Sharing the field among bonds: the XYZ model in a field on an infinite chain with bonds up to third neighbours

Each site has a spin ½ with Pauli matrices X, Y, Z, and a string is a product of these. H is the sum of h over all shifts of the site numbers. Enclose the ground-state energy per site, e₀, for
  (a) h = −4X₁X₂ − Y₁Y₂ + Z₁Z₂ − 4X₁X₃ + Y₁Y₃ + Z₁Z₃ − 2X₁X₄ + Y₁Y₄ + Z₁Z₄ − 8Z₁
  (b) h = −5X₁X₂ − 5X₁X₃ − 4X₁X₄ − 2Y₁Y₄ − 6Z₁
  (c) h = −5X₁X₂ − 2Y₁Y₂ − Z₁Z₂ − 3X₁X₃ − 2Y₁Y₃ − Z₁Z₃ − 2X₁X₄ − 8Z₁
  (d) h = −18X₁X₂ − 8Y₁Y₂ − 9X₁X₃ − 4Y₁Y₃ − 9X₁X₄ − 4Y₁Y₄ − 48Z₁

Bounds are rounded outwards (lower ones down, upper ones up). Percentages come from the rounded numbers as printed.

(a) Giving each term its own lowest eigenvalue, e₀ ≥ −24. On one bond, ZZ = q = ±1 is conserved, so YY = −qXX and the second Z is q times the first. That leaves two anticommuting strings, so xXX + yYY + zZZ with fields −b and −b′ has the lowest level qz − √((x − qy)² + (b + qb′)²), listed below for q = 1 and then −1. Each site's field may be divided among its bonds so as to raise the total. Split h, up to shifts, into the left sides of
  −4X₁X₂ − Y₁Y₂ + Z₁Z₂ − 3Z₁ − 3Z₂ ≥ min(1 − √(3² + 6²), −1 − √(5² + 0²)) = −6
  −4X₁X₃ + Y₁Y₃ + Z₁Z₃ − (1/2)Z₁ − Z₃ ≥ min(1 − √(5² + (3/2)²), −1 − √(3² + (1/2)²)) = 1 − √109/2
  −2X₁X₄ + Y₁Y₄ + Z₁Z₄ − (1/2)Z₄ ≥ min(1 − √(3² + (1/2)²), −1 − √(1² + (1/2)²)) = −1 − √5/2
So e₀ ≥ −6 − √5/2 − √109/2 ≥ −12.3382.

For an upper bound, take the state (unnormalized, with Z = 1 on ↑), repeated every two sites:
  4|↑↑⟩ + 3|↑↓⟩ + 3|↓↑⟩ + 2|↓↓⟩ on sites 1 and 2, with ⟨X₁⟩ = ⟨X₂⟩ = 18/19, ⟨Y₁⟩ = ⟨Y₂⟩ = 0, ⟨Z₁⟩ = ⟨Z₂⟩ = 6/19, ⟨X₁X₂⟩ = 17/19, ⟨Y₁Y₂⟩ = ⟨Z₁Z₂⟩ = 1/19
A term's mean is the product of its parts' means in the blocks. The terms of h and of its shift by 1 give e₀ ≤ [−4·(17/19) − 1/19 + 1/19 − 4·(18/19)·(18/19) + (6/19)·(6/19) − 2·(18/19)·(18/19) + (6/19)·(6/19) − 8·(6/19) − 4·(18/19)·(18/19) + (6/19)·(6/19) − 4·(18/19)·(18/19) + (6/19)·(6/19) − 2·(18/19)·(18/19) + (6/19)·(6/19) − 8·(6/19)]/2 = −4060/361 ≤ −11.2465.

Hence −12.3382 ≤ e₀ ≤ −11.2465, a gap of 9.7% of the trial energy's depth below the spectrum's mean (at 0). A ring of 12 sites gives −11.271 (uncertified).

(b) Term by term, e₀ ≥ −22. Split h, up to shifts, into the left sides of
  −5X₁X₂ − (1/2)Z₁ ≥ min(−√(5² + (1/2)²), −√(5² + (1/2)²)) = −√101/2
  −5X₁X₃ ≥ min(−√(5² + 0²), −√(5² + 0²)) = −5
  −4X₁X₄ − 2Y₁Y₄ − (5/2)Z₁ − 3Z₄ ≥ min(−√(2² + (11/2)²), −√(6² + (1/2)²)) = −√145/2
So e₀ ≥ −5 − √101/2 − √145/2 ≥ −16.0458.

For an upper bound, take the state, repeated every two sites:
  5|↑↑⟩ − 4|↑↓⟩ − 4|↓↑⟩ + 3|↓↓⟩ on sites 2 and 5, with ⟨X₂⟩ = ⟨X₅⟩ = −32/33, ⟨Y₂⟩ = ⟨Y₅⟩ = 0, ⟨Z₂⟩ = ⟨Z₅⟩ = 8/33, ⟨X₂X₅⟩ = 31/33, ⟨Y₂Y₅⟩ = 1/33
The terms of h and of its shift by 1 give e₀ ≤ [−5·(−32/33)·(−32/33) − 5·(−32/33)·(−32/33) − 4·(−32/33)·(−32/33) − 6·(8/33) − 5·(−32/33)·(−32/33) − 5·(−32/33)·(−32/33) − 4·(31/33) − 2·(1/33) − 6·(8/33)]/2 = −5317/363 ≤ −14.6473.

Hence −16.0458 ≤ e₀ ≤ −14.6473, a gap of 9.5% of the trial energy's depth below the spectrum's mean (at 0). A ring of 12 sites gives −14.678.

(c) Term by term, e₀ ≥ −24. Split h, up to shifts, into the left sides of
  −5X₁X₂ − 2Y₁Y₂ − Z₁Z₂ − 2Z₁ − 2Z₂ ≥ min(−1 − √(3² + 4²), 1 − √(7² + 0²)) = −6
  −3X₁X₃ − 2Y₁Y₃ − Z₁Z₃ − (3/2)Z₁ − (3/2)Z₃ ≥ min(−1 − √(1² + 3²), 1 − √(5² + 0²)) = −1 − √10
  −2X₁X₄ − (1/2)Z₁ − (1/2)Z₄ ≥ min(−√(2² + 1²), −√(2² + 0²)) = −√5
So e₀ ≥ −7 − √5 − √10 ≥ −12.3984.

For an upper bound, take these blocks side by side, repeated every two sites:
  5|↑⟩ + 3|↓⟩ on site 1, with ⟨X₁⟩ = 15/17, ⟨Y₁⟩ = 0, ⟨Z₁⟩ = 8/17
  5|↑⟩ + 3|↓⟩ on site 2, with ⟨X₂⟩ = 15/17, ⟨Y₂⟩ = 0, ⟨Z₂⟩ = 8/17
The terms of h and of its shift by 1 give e₀ ≤ [−5·(15/17)·(15/17) − (8/17)·(8/17) − 3·(15/17)·(15/17) − (8/17)·(8/17) − 2·(15/17)·(15/17) − 8·(8/17) − 5·(15/17)·(15/17) − (8/17)·(8/17) − 3·(15/17)·(15/17) − (8/17)·(8/17) − 2·(15/17)·(15/17) − 8·(8/17)]/2 = −3466/289 ≤ −11.9930.

Hence −12.3984 ≤ e₀ ≤ −11.9930, a gap of 3.4% of the trial energy's depth below the spectrum's mean (at 0). A ring of 12 sites gives −12.006.

(d) Term by term, e₀ ≥ −100. Split h, up to shifts, into the left sides of
  −18X₁X₂ − 8Y₁Y₂ − 12Z₁ − 12Z₂ ≥ min(−√(10² + 24²), −√(26² + 0²)) = −26
  −9X₁X₃ − 4Y₁Y₃ − 6Z₁ − 6Z₃ ≥ min(−√(5² + 12²), −√(13² + 0²)) = −13
  −9X₁X₄ − 4Y₁Y₄ − 6Z₁ − 6Z₄ ≥ −13
So e₀ ≥ −52.

Both values of q tie on every bond, as these fields are tuned to make a product state exact. With ⟨Z⟩ = 2/3 and ⟨X⟩ = √5/3 on every site, ⟨h⟩ = −36·(5/9) − 48·(2/3) = −52. The bounds meet, so e₀ = −52.